Density-matrix conditions for the dianion of biphenylene in the Pariser–Parr–Pople model

The neutral parent is C₁₂H₈, with the SMILES C1=CC=C2C(=C1)C1=CC=CC=C21. Its 12 carbons, numbered in that order, have one π orbital each, and the 14 bonds are 1–2–3–4–5–6, 7–8–9–10–11–12, 1–6, 4–12, 5–7 and 7–12. The Hamiltonian is H = −t Σ hᵢⱼ + U Σ nᵢ↑nᵢ↓ + Σ Vᵢⱼ(nᵢ − 1)(nⱼ − 1), where hᵢⱼ = Σσ (c†ᵢσ cⱼσ + h.c.) hops along a bond. Here t = 2.4 eV and U = 8 eV. The geometry is idealized as flat, with bonds of 1.4 Å and regular rings. The last sum has each pair of atoms once. At r Å apart, Vᵢⱼ is the screened form U/(2√(1 + 0.6117r²)) rounded to 0.01 eV, which at the shortest distances gives 2.70 eV at 1.40 Å, 2.17 eV at 1.98 Å and 1.87 eV at 2.42 Å.

We bound E₀, the lowest energy of this finite lattice model with 14 π electrons and any spin, by minimizing ⟨H⟩ under conditions that every two-electron density matrix obeys. The dual solutions are verified in interval arithmetic.

Bounds are rounded outwards (lower ones down, upper ones up). Gaps, gains and their percentages come from the printed numbers.

The Hückel levels are ±6.077, ±4.325, ±3.234, ±2.993, ±2.111 and ±1.068 eV, so 14 free electrons close a shell below a gap of 1.043 eV. The best determinant found, which breaks spin symmetry with |n↑ − n↓| up to 0.24, gives E₀ ≤ −8.734 eV and a Lanczos vector of spin 0 over 627,264 determinants gives E₀ ≤ −10.885 eV, a correlation energy of 2.151 eV.

Averaged over spin rotations and the four permutations of the atoms that preserve H, the one- and two-electron density matrices have 1428 distinct entries, which fix ⟨H⟩ and are tied by ⟨Σnᵢ⟩ = 14 and ⟨c†c(Σnᵢ − 14)⟩ = 0. Condition D asks for ⟨A†A⟩ ≥ 0 for every combination A of products cc, which gives blocks of 78 singlet and 66 triplet pairs. Alone, it lets all 91 electron pairs take the ground state of two electrons with the one-body terms divided by 13, after the products of charges are expanded. That energy is at least −2.4379 eV for a singlet and −2.4371 eV for a triplet, so E₀ ≥ 112.32 + 91×(−2.4379) = −109.5289 eV. This puts 7.74 electrons in one orbital.

Q does the same for c†c†, and G for c†c less a constant, with 144 charge and 144 spin operators. T1 and T2 ask for ⟨A†A + AA†⟩ ≥ 0 with A made of ccc or of c†cc, in which three-electron terms cancel. Here their terms lie on at most two atoms or on one of the 20 connected triples. Symmetry splits the blocks further.

conditions | largest block | seconds | E₀ ≥ | gap/correlation energy
DQ | 24 | 3.8 | −16.676 | 269%
DG | 36 | 14 | −12.581 | 79%
DQG | 36 | 16 | −11.625 | 34%
DQG + T1 | 43 | 22 | −11.525 | 30%
DQG + T2 terms within a bond | 36 | 18 | −11.625 | 34%
DQG + T2 terms on any two atoms | 102 | 23 | −11.559 | 31%
DQG + T1 + T2 | 132 | 39 | −11.357 | 22%

The optima found violate the missing conditions by these lowest eigenvalues, for A with a unit vector of coefficients over distinct products of spin orbitals.

optimum | Q (singlet, triplet) | G (charge, spin) | T1 (spin ½, 3/2) | T2 (spin ½, 3/2)
D | −5.8, −5.8 | −40, −46 | −4.8, −2.1 | −19, −16
DQ | imposed | −3.4, −1.2 | −0.44, −0.34 | −3.1, −0.20
DG | −0.099, −0.037 | imposed | −0.034, ≥ 0 | −0.068, −0.021
DQG | imposed | imposed | −0.0087, ≥ 0 | −0.013, −0.0072
DQG + T1 | imposed | imposed | imposed | −0.0085, −0.0065

A most violated T2 operator at the DQG optimum has 22%, 59% and 19% of its weight on one, two and three atoms. Of the 0.268 eV that T1 and T2 gain together, T1 alone brings 37% and T2 within bonds 0%. Taking one block out of DQG lowers its unrounded bound (in eV) by 3.535 for G's charge block, 0.761 for G's spin block, 0.540 for Q's singlets, 0.250 for D's singlets, 0.124 for Q's triplets and 0.002 for D's triplets. Some of the uncertified optimal moments compare with the symmetry-averaged trial state's as follows.

moment | DQ | DQG | all five | trial state
⟨n₁⟩ | 1.160 | 1.195 | 1.196 | 1.198
⟨n₃⟩ | 1.161 | 1.130 | 1.129 | 1.102
⟨n₄⟩ | 1.179 | 1.175 | 1.175 | 1.201
⟨n₁↑n₁↓⟩ | 0.163 | 0.275 | 0.285 | 0.293
⟨n₃↑n₃↓⟩ | 0.165 | 0.233 | 0.241 | 0.236
⟨n₄↑n₄↓⟩ | 0.185 | 0.262 | 0.275 | 0.306
⟨h₁₂⟩ | 0.362 | 1.014 | 1.015 | 0.962
⟨h₁₆⟩ | 0.370 | 1.217 | 1.233 | 1.309
⟨h₃₄⟩ | 0.413 | 1.076 | 1.093 | 1.107
⟨h₄₅⟩ | 0.425 | 0.608 | 0.624 | 0.525
⟨h₄,₁₂⟩ | 0.357 | 0.984 | 0.987 | 1.051
⟨S₁·S₂⟩ | −0.024 | −0.165 | −0.152 | −0.127
⟨S₁·S₆⟩ | −0.027 | −0.247 | −0.243 | −0.261
⟨S₃·S₄⟩ | −0.042 | −0.194 | −0.187 | −0.173
⟨S₄·S₅⟩ | −0.041 | −0.053 | −0.054 | −0.020
natural occupation 6 | 1.111 | 1.907 | 1.927 | 1.936
natural occupation 7 | 1.046 | 1.659 | 1.661 | 1.874
natural occupation 8 | 0.991 | 0.369 | 0.353 | 0.111
natural occupation 9 | 0.958 | 0.132 | 0.114 | 0.100

As the electron number N varies, the first three rungs give these lower bounds.

N | best determinant | trial spin | E₀ ≤ | DQ | DG | DQG | last gap/correlation energy
10 | −24.734 | 0 | −26.885 | −32.676 | −27.896 | −27.625 | 34%
11 | −25.222 | 1/2 | −27.361 | −35.561 | −28.498 | −28.250 | 42%
12 | −23.340 | 0 | −25.713 | −36.641 | −26.487 | −26.300 | 25%
13 | −17.222 | 1/2 | −19.361 | −27.561 | −20.881 | −20.250 | 42%
14 | −8.734 | 0 | −10.885 | −16.676 | −12.581 | −11.625 | 34%